Inner projections for two charged anyons with statistics parameter 1/5 in a trap

Two anyons in a plane gain the phase exp(iπα), α = 1/5, on exchange, and their wavefunction vanishes at contact. They have H = ½(p₁² + p₂² + r₁² + r₂²) + V in oscillator units, with V = 0.8/r at distance r. E is the third level with relative angular momentum −2 + α and an unexcited centre of mass.

Bounds are rounded outwards (lower ones down, upper ones up). Gaps come from the printed numbers.

Write the state as f(r) times the free r^(9/5) exp(−r²/4). On f, H = 19/5 + K + V, and means ⟨…⟩ have the weight r^(23/5) exp(−r²/2). Here Krᵏ = k rᵏ − k(k + 18/5) rᵏ⁻², so Kr = −(23/5)/r + r, Kr² = −56/5 + 2r², Kr³ = −(99/5)r + 3r³ and Kr⁴ = −(152/5)r² + 4r⁴. Its levels are 0, 2, 4, 6, 8, … ⟨Krᵏ⟩ = 0 and ⟨r⟩ = μ = √2 Γ(33/10)/Γ(14/5) ≈ 2.263629 give ⟨r⁻¹⟩ = (5/23)μ, ⟨r²⟩ = 28/5, ⟨r³⟩ = (33/5)μ, ⟨r⁴⟩ = 1064/25, ⟨r⁵⟩ = (1419/25)μ, ⟨r⁶⟩ = 51072/125, ⟨r⁷⟩ = (75207/125)μ, ⟨r⁸⟩ = 2962176/625 and ⟨r⁹⟩ = (4738041/625)μ.

Schwarz's inequality gives V ≥ |g⟩⟨g|/⟨g²/V⟩ for any g. Choosing g = (K − ε)f makes this weaker repulsion solvable: it lifts as many of K's levels above ε as the quadratic form G = ⟨fg⟩ + ⟨g²/V⟩ has negative directions. Try f = 1 − (5/14)r² + (25/1064)r⁴, with Kf = 4 − (10/7)r² + (25/266)r⁴ and 1/V = r/0.8:
⟨f²⟩ = ⟨1 − (5/7)r² + (325/1862)r⁴ − (125/7448)r⁶ + (625/1132096)r⁸⟩ = 1 − 4 + 52/7 − 48/7 + 348/133 = 25/133
⟨rf²⟩ = ⟨r − (5/7)r³ + (325/1862)r⁵ − (125/7448)r⁷ + (625/1132096)r⁹⟩ = μ − (33/7)μ + (18447/1862)μ − (75207/7448)μ + (676863/161728)μ = (317425/1132096)μ.
So G ≈ 0.79337(ε − 4)² − 0.18797(ε − 4), negative from 4.000 to 4.237. Hence E − 19/5 ≥ 4.236.

At ε = 4.329, one of three levels must be lifted:
f = 1 + 0.0535r − 0.238r² − 0.104r³ + 0.0417r⁴
g = −0.2461/r − 1.6634 + 1.8810985r − 0.713378r² + 0.138216r³ − 0.0137193r⁴
⟨fg⟩ ≈ −0.0854759
⟨g²/V⟩ ≈ 0.0854382.
G ≈ −0.0000377 < 0, so E − 19/5 ≥ 4.329. Bazley's projection on 3, 4, 8, 16 and 32 of K's eigenfunctions gives 4.270, 4.305, 4.3260, 4.32942 and 4.33008.

Building f from the first n of 1, r, r², …, with Rayleigh–Ritz in the same, encloses E − 19/5. Gaps are relative to V's shift of this level, about 0.330.
n | lower | upper | gap | time
6 | 4.3302453 | 4.3302491 | 0.0012% | 20 ms
8 | 4.3302489379 | 4.3302489394 | 4.5×10⁻⁷% | 30 ms
So 8.1302489379 ≤ E ≤ 8.1302489394.